Be₂⁷⁺ at a bond length of 1.5, lowest σu state: a two-sided bound from Temple's inequality, and the terms that raise the lower bound

An electron moves around two fixed nuclei on the z axis: A, of charge 4, at z = −0.75, and B, of charge 4, at z = 0.75. Its distances are a from A and b from B. E is the lowest level with angular momentum 0 about the z axis that is odd in z. In atomic units, without the constant Coulomb energy between A and B,
  H = −∇²/2 + V, with V = −4/a − 4/b.
The task is to bound E from both sides, without a basis set. Proved bounds are rounded outwards at each step, starting from unrounded values. The window and the final percentages come from the printed energies, and a number after “at most” is rounded up.

The configurations are |a − b| ≤ 1.5 ≤ a + b. Let c = (a² + b² − 2.25)/(2ab), the cosine of the angle between the directions to A and B. Also z = (a² − b²)/3. The lowest state is unique and has no nodes beyond those that its symmetry forces, so it is χ times a function of a and b that is symmetric in a and b, where χ = z. As ∇²χ = 0, ∇²(χf) = χΔf, where Δf = ∇²f + 2∇χ·∇f/χ. Then
  |∇a|² = 1, |∇b|² = 1, ∇a·∇b = c, Δa = 3/(2az) + 4/a, Δb = 4/b − 3/(2bz).

Let E₁ be the next level among states of this form, or the start of their continuum if there is none. On these states (H − E)(H − E₁) ≥ 0, as no level lies between. For a trial state with mean ⟨H⟩ < E₁ and variance σ² = ⟨H²⟩ − ⟨H⟩², that gives
  ⟨H⟩ − σ²/(E₁ − ⟨H⟩) ≤ E ≤ ⟨H⟩ (Temple's inequality).
E₁ may be replaced by a proved lower bound that is still above ⟨H⟩, but not by a variational estimate, which is too high. So first bound E₁ from below.

In every state of this symmetry ⟨1/a⟩ = ⟨1/b⟩, so both nuclei may be put at A. Dropping the condition on parity can then only lower each level. The result is hydrogen-like, with levels −32/n², and among all states with this angular momentum about the axis there is one with n = 1 below those with n = 2. This proves E₁ ≥ −8.

So use E₁ ≥ −8. Now take ψ = χP exp(−S). For any function g,
  H(χg exp(−S)) = χ(Wg + ∇S·∇g − Δg/2) exp(−S), with W = V + ΔS/2 − |∇S|²/2.
The variance is the mean square of Hψ/ψ − ⟨H⟩, the deviation of the local energy. Each round shows how much of it lies in a few regions, but chooses its term by scanning a fixed list of 9 terms for P and 2 for S. A constant in a denominator is tried at two values, and the better is used. Terms are ranked by the lower bound that they give. The best term, one of the next four, the one with the lowest ⟨H⟩ and a few drawn at random are shortlisted and optimized more thoroughly, and the best of them is kept. A large variational calculation, which is no part of the proof, is done first to set the regions and the constants, to measure gains and to judge when to stop.
The tables below are only computed. Those of the shortlists use unrounded values, and leave out near-ties with the best. For each state that is kept, P is optimized again after S is rounded, and ⟨H⟩ and σ² are enclosed by quadrature with rigorous error bounds.

Start with S = 2.6(a + b) and P = 1.
Then ⟨H⟩ ≈ −9.557 and σ² ≤ 20.8. Temple's correction is at most 20.8/1.55 ≤ 13.5, which proves −23.1 ≤ E ≤ −9.55.

Round 1. The variance in a few regions, which may overlap, is:
  region | probability | share of σ² | mean deviation there
  min(a, b) < 0.12 | 4% | 62% | −13
  min(a, b) > 0.6 | 18% | 5% | 1.4
  c < −0.7 | 14% | 17% | 2.7
With S = α(a + b), some shortlisted terms for P have these values of ∇S·∇g − Δg/2:
  g = a + b: −3/(4az) + 3/(4bz) − 2/a − 2/b + 2α + 2αc
With all the parameters optimized again for each shortlisted term:
  term | its coefficient | ⟨H⟩ | σ² | lower bound
  1/(0.5 + a) + 1/(0.5 + b) in P | −1.1 | −10.3728 | 1.48 | −10.997
  (a − b)² in S | −0.45 | −10.5036 | 0.216 | −10.590
  (a − b)²/(a + b) in P | 2.1 | −10.4812 | 1.48 | −11.077
  1/(1 + a + b) in P | −15000 | −9.5607 | 20.2 | −22.5
  a + b in P | no gain (meaning under about 1% of what is left to gain)
Keep (a − b)² in S. Rounded, S = 2.65(a + b) − 0.45(a − b)² and P = 1.
Then ⟨H⟩ ≈ −10.50258 and σ² ≤ 0.219. Temple's correction is at most 0.219/2.50 ≤ 0.0876, which proves −10.5902 ≤ E ≤ −10.5025.

Round 2. The variance in a few regions, which may overlap, is:
  region | probability | share of σ² | mean deviation there
  min(a, b) < 0.12 | 8% | 19% | −0.11
  min(a, b) > 0.6 | 11% | 31% | −0.18
  c < −0.7 | 10% | 24% | 0.04
With S = α(a + b) + β(a − b)², some shortlisted terms for P have these values of ∇S·∇g − Δg/2:
  g = (a − b)⁶: −9(a − b)⁵/(2az) − 9(a − b)⁵/(2bz) − 12(a − b)⁵/a + 12(a − b)⁵/b + 30(a − b)⁴(c − 1) + 24β(1 − c)(a − b)⁶
  g = a + b: −3/(4az) + 3/(4bz) − 2/a − 2/b + 2α + 2αc
  g = a² + b²: −10 + 2αa(1 + c) + 2αb(1 + c) + 4βa(1 − c)(a − b) + 4βb(a − b)(c − 1)
  g = 1/(a + b): 3/(4az(a + b)²) − 3/(4bz(a + b)²) + 2/(a(a + b)²) + 2/(b(a + b)²) − 2α(1 + c)/(a + b)² − 2(1 + c)/(a + b)³
With all the parameters optimized again for each shortlisted term:
  term | its coefficient | ⟨H⟩ | σ² | lower bound
  (a − b)⁶ in P | −0.0043 | −10.50769 | 0.131 | −10.5598
  1/(1 + a + b) in P | 35000 | −10.50999 | 0.135 | −10.5638
  (a − b)²/(a + b) in P | 0.54 | −10.51156 | 0.0768 | −10.5421
  a + b in P | no gain
  a² + b² in P | 0.39 | −10.50749 | 0.136 | −10.5619
  1/(a + b) in P | 1.6 | −10.51096 | 0.120 | −10.5586
Keep (a − b)²/(a + b) in P. Rounded, S = 2.42(a + b) − 0.24(a − b)² and P = 1 + 0.53(a − b)²/(a + b).
Then ⟨H⟩ ≈ −10.51144 and σ² ≤ 0.0773. Temple's correction is at most 0.0773/2.51 ≤ 0.0308, which proves −10.5423 ≤ E ≤ −10.5114.

Round 3. The variance in a few regions, which may overlap, is:
  region | probability | share of σ² | mean deviation there
  min(a, b) < 0.12 | 8% | 5% | −0.06
  min(a, b) > 0.6 | 12% | 38% | 0.26
  c < −0.7 | 9% | 15% | −0.33
With S = α(a + b) + β(a − b)², some shortlisted terms for P have these values of ∇S·∇g − Δg/2:
  g = (a − b)²: −3(a − b)/(2az) − 3(a − b)/(2bz) − 4(a − b)/a + 4(a − b)/b + 2(c − 1) + 8β(1 − c)(a − b)²
With all the parameters optimized again for each shortlisted term:
  term | its coefficient | ⟨H⟩ | σ² | lower bound
  1/(1 + a + b) in P | −11 | −10.516703 | 0.00508 | −10.51872
  1/(2 + a) + 1/(2 + b) in P | −3.4 | −10.514881 | 0.0330 | −10.5280
  (a − b)² in P | 0.16 | −10.514019 | 0.0443 | −10.5316
  (a − b)⁴ in S | 0.021 | −10.513500 | 0.0528 | −10.5345
Keep 1/(1 + a + b) in P. Rounded, S = 2.11(a + b) − 0.233(a − b)² and P = 1 − 1.93(a − b)²/(a + b) − 11.2/(1 + a + b).
Then ⟨H⟩ ≈ −10.516698 and σ² ≤ 0.00515. Temple's correction is at most 0.00515/2.51 ≤ 0.00206, which proves −10.51876 ≤ E ≤ −10.51669.

Round 4. The variance in a few regions, which may overlap, is:
  region | probability | share of σ² | mean deviation there
  min(a, b) < 0.12 | 8% | 8% | −0.019
  min(a, b) > 0.6 | 11% | 22% | −0.03
  c < −0.7 | 9% | 25% | −0.10
With S = α(a + b) + β(a − b)², some shortlisted terms for P have these values of ∇S·∇g − Δg/2:
  g = ab: 3a/(4bz) − 3b/(4az) − 2a/b − 2b/a − c + αa(1 + c) + αb(1 + c) + 2βa(a − b)(c − 1) + 2βb(1 − c)(a − b)
With all the parameters optimized again for each shortlisted term:
  term | its coefficient | ⟨H⟩ | σ² | lower bound
  ab in P | −0.067 | −10.5168567 | 0.00263 | −10.517902
  1/(a + b) in P | −2.5 | −10.5169415 | 5.44×10⁻⁴ | −10.517157
  1/(2 + a) + 1/(2 + b) in P | −38 | −10.5169132 | 0.00111 | −10.517356
  (a − b)⁶ in P | −0.0050 | −10.5167434 | 0.00471 | −10.51861
Keep 1/(a + b) in P. Rounded, S = 2.053(a + b) − 0.235(a − b)² and P = 1 − 2.02(a − b)²/(a + b) − 7.56/(1 + a + b) − 2.53/(a + b).
Then ⟨H⟩ ≈ −10.5169413 and σ² ≤ 5.46×10⁻⁴. Temple's correction is at most 5.46×10⁻⁴/2.51 ≤ 2.18×10⁻⁴, which proves −10.517160 ≤ E ≤ −10.516941.

Round 5. The variance in a few regions, which may overlap, is:
  region | probability | share of σ² | mean deviation there
  min(a, b) < 0.12 | 8% | 14% | −0.009
  min(a, b) > 0.6 | 12% | 45% | −0.006
  c < −0.7 | 9% | 17% | −0.017
With all the parameters optimized again for each shortlisted term:
  term | its coefficient | ⟨H⟩ | σ² | lower bound
  (a − b)² in P | 0.38 | −10.5169652 | 1.86×10⁻⁴ | −10.517039
  a² + b² in P | 0.010 | −10.5169434 | 5.22×10⁻⁴ | −10.517151
  ab in P | 0.024 | −10.5169434 | 5.22×10⁻⁴ | −10.517151
  (a − b)⁴ in S | 0.0048 | −10.5169498 | 2.87×10⁻⁴ | −10.517064
Keep (a − b)² in P. Rounded, S = 2.32(a + b) − 0.235(a − b)² and P = 1 + 0.763(a − b)²/(a + b) + 0.43/(1 + a + b) + 1.95/(a + b) + 0.386(a − b)².
Then ⟨H⟩ ≈ −10.51696502 and σ² ≤ 1.88×10⁻⁴. Temple's correction is at most 1.88×10⁻⁴/2.51 ≤ 7.50×10⁻⁵, which proves −10.5170401 ≤ E ≤ −10.5169650.
In one more round, the computed lower bound comes within the search's tolerance of the large calculation's E, and the search stops without proving it.

The window is 7.5×10⁻⁵ wide, at most 7.2×10⁻⁶ of the binding energy below the continuum for this symmetry at 0. The large variational calculation gives E ≈ −10.5169689 and E₁ ≤ −3.57 (computed). So 95% of the window lies below E, and a better bound on E₁ could cut Temple's correction by at most 64%.